Weighted clusters for the transverse-field Ising ferromagnet on a four-coordinated cubic net, J = (−1, −1), h = 2

Spins 1/2 with Pauli matrices X, Y, Z sit on an infinite four-coordinated cubic net. Its 3D cell has twelve sites (A1 to A12), and A8(0,−1,0) is A8 shifted by (0,−1,0) cells. Each cell's 24 bonds form two symmetry classes:
class 1, J₁ = −1: A1–A2, A1–A8, A2–A8(0,−1,0), A3–A9, A3–A12, A4–A6(−1,−1,−1), A4–A7, A5–A10(1,0,0), A5–A11, A6–A7, A9–A12(0,0,1), A10–A11 (making chains)
class 2, J₂ = −1: A1–A6, A1–A9, A2–A3, A2–A5, A3–A4, A4–A5(−1,0,−1), A6–A10(1,1,0), A7–A8, A7–A12, A8–A11(0,1,0), A9–A10, A11–A12(0,0,1) (making chains)
H = Σ J ZᵢZⱼ − h Σ Xᵢ counts each bond once, with h = 2. Bound the ground-state energy per site, e.

Bounds are rounded outwards (lower ones down, upper ones up). Gaps and percentages come from the printed numbers.

Let z₁, z₂ be the means of ⟨ZZ⟩ over each class and x that of ⟨X⟩ over the sites. Then e = −z₁ − z₂ − 2x. A site's X term anticommutes with its half of its bonds, of norm 2. Their squares add, so e ≥ −√(2² + 2²) ≥ −2.8285.

Any state bounds e from above. These repeat a unit along the given cell vectors, perhaps with commuting or disjoint gates on top, so that interval arithmetic can evaluate them on the infinite lattice.
optimized unit | repeated by | e ≤
twelve unentangled spins | (1,0,0) (0,1,0) (0,0,1) | −2.5 + 10⁻⁶
twelve spins with 24 commuting gates exp(−iθSᶻSᶻ), one a bond, in local axes | (1,0,0) (0,1,0) (0,0,1) | −2.5104
two 12-site clusters | (1,1,2) (1,0,0) (0,1,0) | −2.5070
one 12-site cluster joined by three 4-site gates | (1,0,0) (0,1,0) (0,0,1) | −2.5111

For Anderson's cluster bound, spread one cell's total couplings, −12 for z₁, −12 for z₂ and −24 for x, over the matching terms in a cluster, to make an operator W. Averaged over its symmetry copies, ⟨W⟩ = 12e in the ground state, so e ≥ λ/12 for its lowest eigenvalue λ. The weights can be tuned, and other terms added with weights that cancel over equivalent places, since neither changes that average. These are five of 36 clusters tried with tuned weights, each the best trade-off of bound and simplicity in its size range, except III, picked as a weaker contrast:
I, a class-2 bond with four of its six neighbours: A1, A6, A7, A8, A2, A4(1,1,1)
II, a class-1 bond with its six neighbours: A1, A2, A3, A9, A5, A6, A8, A8(0,−1,0)
III, a decagon: A1, A8, A11(0,1,0), A10(0,1,0), A6(−1,0,0), A1(−1,0,0), A2(−1,0,0), A5(−1,0,0), A10, A9
IV, A1 with its four neighbours and six further sites: A1, A6, A9, A2, A8, A3, A7, A5, A11(0,1,0), A2(0,1,0), A8(0,−1,0)
V, a hexagon with six of its nine neighbours: A1, A2, A3, A12, A7, A6, A4, A8, A9, A5, A11(0,0,−1), A10(1,1,0)

The table has certified lower bounds on e, with the number of free weights in brackets. The gap is from a row's best bound to the best trial state's energy, relative to that energy's magnitude, 2.5111.
cluster | sites | bonds by class | equal weights | tuned weights | added pair terms | added three-site terms | gap | seconds
I | 6 | 4+2 | −2.6612 | −2.5563 (4) | −2.5555 (8) | −2.5555 (17) | 1.8% | 0.3
II | 8 | 4+4 | −2.6404 | −2.5279 (6) | −2.5236 (21) | −2.5234 (62) | 0.49% | 2
III | 10 | 4+6 | −2.5646 | −2.5609 (3) | −2.5609 (8) | −2.5609 (22) | 2.0% | 0.8
IV | 11 | 6+6 | −2.6212 | −2.5198 (9) | −2.5157 (50) | not run | 0.18% | 8
V | 12 | 6+9 | −2.6240 | −2.5190 (6) | −2.5146 (30) | not run | 0.14% | 16
On V, tuned weights close 93% of the gap from −2.6240 and added pair terms 3.9%. The 8 sites of II beat the 10 of III by 0.0375.

Number the sites of IV from 1 to 11. Each row's terms share its weight evenly.
for | terms | equal weight | mean in a ground state of that W | tuned weight
z₁ | 1–4, 1–5 | −4 | 0.834 | −8.2
z₁ | 2–7, 3–6 | −4 | 0.707 | −1.2
z₁ | 4–11, 5–10 | −4 | 0.595 | −2.6
z₂ | 1–2, 1–3 | −4 | 0.771 | −5.8
z₂ | 4–6, 5–7 | −4 | 0.749 | −3.2
z₂ | 4–8, 5–9 | −4 | 0.595 | −3
x | 1 | −24/11 | 0.353 | −7.2
x | 2, 3 | −48/11 | 0.570 | −3.4
x | 4, 5 | −48/11 | 0.417 | −8.6
x | 6, 7 | −48/11 | 0.578 | −2.2
x | 8, 9 | −48/11 | 0.785 | −1.4
x | 10, 11 | −48/11 | 0.785 | −1.2
Equal weights let x be 0.353 on site 1 but 0.785 on the equivalent site 8. Tuning gives these two terms the weights −7.2 and −0.70, and both means become 0.549 in a mixture of the tuned W's lowest states. With these rounded weights, interval Cholesky factorization proves W ≥ −30.2375, so e ≥ −2.5198.

That optimum still tells apart operators that the lattice makes equivalent. Added terms equalize the set below, the best of up to four tried, using two of the 41 further free weights.
added terms | mean beforehand | weight
Y₁Y₄, Y₁Y₅ | −0.085 | −1.9
Y₂Y₇, Y₃Y₆ | −0.058 | 1
Y₄Y₁₁, Y₅Y₁₀ | −0.063 | 0.9
The twelve earlier weights are now −13.3, 2, −0.7, −5.3, −3.4, −3.3, −9.5, −1.5, −10.5, −0.6, −1.6, −0.3. With this rounding, W ≥ −30.2128, so e ≥ −2.5178, a gain of 0.002. The table's −2.5157 comes from a separate certificate, with all 50 free weights tuned to seven decimals.

The best lower bound is the table's entry for V with added pair terms, whose certificate isn't printed. So −2.5146 ≤ e ≤ −2.5111, which is 0.0111 to 0.0146 below the unentangled state's −2.5. Quantum Monte Carlo on 768 sites at temperature 1/10 gives an uncertified −2.5118 ± 0.0006.
uncertified mean | optimum of cluster V | best trial state | difference × coefficient in e
z₁ | 0.7213 | 0.7325 | −0.0112
z₂ | 0.7187 | 0.7325 | −0.0138
x | 0.5373 | 0.5231 | 0.0284
The last column adds up to 0.0034, which differs from cluster V's gap of 0.0035 owing to rounding.

Retuning cluster IV, without added terms, at other values of h gives these bounds, beside its uncertified means:
h | e ≥ | z₁ | z₂ | x
0.5 | −2.0314 | 0.98 | 0.98 | 0.13
1 | −2.1260 | 0.94 | 0.94 | 0.25
1.5 | −2.2865 | 0.85 | 0.85 | 0.39
2.5 | −2.8407 | 0.50 | 0.51 | 0.73
3 | −3.2431 | 0.32 | 0.34 | 0.86
4 | −4.1569 | 0.18 | 0.19 | 0.95
Used as a trial state at another h, the original ground state has energy e + (−x)(h − 2), which can't be below that row's bound. Since e ≤ −2.5111, h = 2.5 gives x ≤ (−2.8407 + 2.5111)/(−0.5) ≤ 0.660 and h = 1.5 gives x ≥ (−2.2865 + 2.5111)/0.5 ≥ 0.449.